Bounds on the magnetization of the ionic Hubbard model on a chain with 7-rings and five sites per cell at n = 1

Spin-½ electrons move on an infinite one-dimensional lattice with sites A, B, C, D and E in each cell. Each cell's bonds, with the far end's cell offset in brackets, are of four types:
  α: A–D, E–A(1)
  β: B–C
  γ: B–D, B–E
  δ: C–C(1)
Coordination numbers are 2 for A, D and E, and 3 for B and C.

  H = −Σ_bonds t T_ij + Σ_sites [U d_i + ε n_i],

with T_ij = Σ_σ (c†_iσ c_jσ + h.c.), n_i = n_i↑ + n_i↓ and d_i = n_i↑ n_i↓. Here t = 1 and U = 8; ε = 3 on A; ε = −3 on B, C, D and E. There is n = 1 electron per site. Let m be twice the total Sᶻ per site, and e(m) the lowest energy per site at that m. How large can m be in a ground state, with and without a field term −b m?

Bounds are rounded outwards (lower ones down, upper ones up), and a tiny safety margin can shift even round values. Percentages come from the printed numbers, and the percentage of saturation is rounded up.

Lower bounds come from Anderson's argument. In a symmetry-averaged state equivalent terms have equal means, so one cell of H − μ Σ n_i − 2bSᶻ has the same mean as any cluster operator h with the same total coefficient for each type of term. That mean is at least the lowest level of h over all particle numbers, or the sum of these if several clusters share h. The equivalent sites are D ~ E. The coefficients are optimized on the sites A0 B0 C0 D0 (I) and C0 B1 C1 C2 (II), and then on C0 A1 B1 C1 D1 E1 A2 C2, there with T_ij and S_i·S_j allowed on further pairs (S_i the spin at i), in 10 s a point. Sites are named by position, so B1 is site B of cell 1. Upper bounds are from matrix-product states of bond dimension up to 56. The gap between the two is given relative to the energy 0.4658 that the lowest trial state gains over uncorrelated sites, filled at random so as to minimize just the on-site terms. These have energy −1.8000.

At m = 1/5, with sites numbered from 1 as listed, the coefficients on four sites, at μ = 2.35 and b = 0.3, round to
  h on I = −2 T_14 − 0.57 T_23 − 2 T_24 + 8 d_1 + 7.4 d_2 + 0.7 d_3 + 16 d_4 + 0.65 n_1 − 4.82 n_2 − 0.35 n_3 − 10.7 n_4 − 0.6 Sᶻ_1 − 0.56 Sᶻ_2 − 0.25 Sᶻ_3 − 1.2 Sᶻ_4.
  h on II = −0.43 T_23 − (T_13 + T_34)/2 + 0.6 d_2 + 1.65(d_1 + d_4)/2 + 5.65 d_3 − 0.53 n_2 − 1.38(n_1 + n_4)/2 − 3.62 n_3 − 0.04 Sᶻ_2 − 0.07(Sᶻ_1 + Sᶻ_4)/2 − 0.28 Sᶻ_3.
With 0, 1, 2, … electrons the lowest levels are about 0.00, −12.19, −17.32, −18.009, −18.010, −17.60, −14.79, −8.40, 1.66 on I; 0.00, −3.97, −5.04, −5.64, −6.149, −6.150, −6.10, −5.62, −3.16 on II. The proved minima give e ≥ [−18.0100 − 6.1505 + 2.35 × 5 + 0.3]/5 = −2.4221. A separate certificate, not shown, has less rounded coefficients, and its own minima over all particle numbers give −2.4215.

At m = 13/15, the coefficients on four sites, at μ = 2.45 and b = 0.92, round to
  h on I = −2 T_14 − 0.48 T_23 − 2 T_24 + 8 d_1 + 6.43 d_2 + 0.36 d_3 + 16 d_4 + 0.55 n_1 − 4.06 n_2 − 0.04 n_3 − 10.9 n_4 − 1.84 Sᶻ_1 − 1.51 Sᶻ_2 − 0.28 Sᶻ_3 − 3.68 Sᶻ_4.
  h on II = −0.52 T_23 − (T_13 + T_34)/2 + 1.57 d_2 + 2.17(d_1 + d_4)/2 + 5.47 d_3 − 1.39 n_2 − 1.85(n_1 + n_4)/2 − 3.56 n_3 − 0.33 Sᶻ_2 − 0.63(Sᶻ_1 + Sᶻ_4)/2 − 0.93 Sᶻ_3.
The levels are about 0.00, −13.51, −17.94, −18.108, −18.105, −17.75, −15.48, −8.82, 1.89 on I; 0.00, −4.28, −5.76, −6.85, −7.745, −7.743, −7.43, −7.09, −4.39 on II. The proved minima give e ≥ [−18.1085 − 7.7451 + 2.45 × 5 + 0.92 × 13/3]/5 ≥ −1.9234. A separate certificate with less rounded coefficients gives −1.9227.

The table's other lower bounds, including all those on 8 sites, come from separate certificates that are not shown. Unless stated otherwise, what follows uses the better lower bound in each row. Full polarization is m = 1. Each certificate holds at every m, as a line of slope b below e(m).
m | lower bound, 4 sites | lower bound, 8 sites | upper bound | gap | the better bound's line
0 | −2.4557 | −2.3646 | −2.2658 | 21% | −2.3646
1/5 | −2.4215 | −2.3426 | −2.2545 | 19% | −2.4026 + 0.3m
2/5 | −2.3284 | −2.2514 | −2.1849 | 14% | −2.5358 + 0.711m
3/5 | −2.1672 | −2.1085 | −2.0839 | 5.3% | −2.5429 + 0.724m
4/5 | −1.9841 | −1.9574 | −1.9458 | 2.5% | −2.5862 + 0.786m
13/15 | −1.9227 | −1.9050 | −1.8977 | 1.6% | −2.5862 + 0.786m
The fully polarized state is a single product state, with e(1) = −1.8 exactly.

Without a field, no line may lie above a trial energy at the ground state's m. Here the state with m = 0 reaches −2.2658, so m ≤ (−2.2658 + 2.5358)/0.711 ≤ 0.38. That is 38% of saturation at most. By convexity and spin reversal e(0) is the minimum, so full polarization costs at least −1.8000 + 2.2658 = 0.4658 and at most −1.8000 + 2.3646 = 0.5646 per site. To beat the state with m = 13/15, saturation needs b ≥ (−1.8000 + 1.8977)/(2/15) ≥ 0.732.

In a field, m minimizes e − bm. A line a + sm and a trial value Φ of e − bm then require a + (s − b)m ≤ Φ.
  At b = 0.2 the state with m = 1/5 reaches −2.2945, so m ≤ (−2.2945 + 2.5358)/(0.711 − 0.2) ≤ 0.48.
  At b = 0.3 the state with m = 1/5 reaches −2.3145, so m ≤ (−2.3145 + 2.5358)/(0.711 − 0.3) ≤ 0.54.
  At b = 0.5 the state with m = 2/5 reaches −2.3849, so m ≥ (−2.3849 + 2.3646)/(0 − 0.5) ≥ 0.04 and m ≤ (−2.3849 + 2.5862)/(0.786 − 0.5) ≤ 0.71.
  At b = 0.6 the state with m = 3/5 reaches −2.4439, so m ≥ (−2.4439 + 2.4026)/(0.3 − 0.6) ≥ 0.13 and m ≤ (−2.4439 + 2.5862)/(0.786 − 0.6) ≤ 0.77.

Convexity also brackets the field that holds a given m between chords (lower limits under 0.01 are left out):
  m = 1/5: b ≤ (−2.0839 + 2.3426)/0.4 ≤ 0.65
  m = 2/5: b ≥ (−2.2514 + 2.2658)/0.4 ≥ 0.03 and b ≤ (−1.8000 + 2.2514)/0.6 ≤ 0.76
  m = 3/5: b ≥ (−2.1085 + 2.1849)/0.2 ≥ 0.38 and b ≤ (−1.8000 + 2.1085)/0.4 ≤ 0.78
  m = 4/5: b ≥ (−1.9574 + 2.0839)/0.2 ≥ 0.63 and b ≤ (−1.8000 + 1.9574)/0.2 ≤ 0.79
  m = 13/15: b ≥ (−1.9050 + 2.0839)/(4/15) ≥ 0.67 and b ≤ (−1.8000 + 1.9050)/(2/15) ≤ 0.79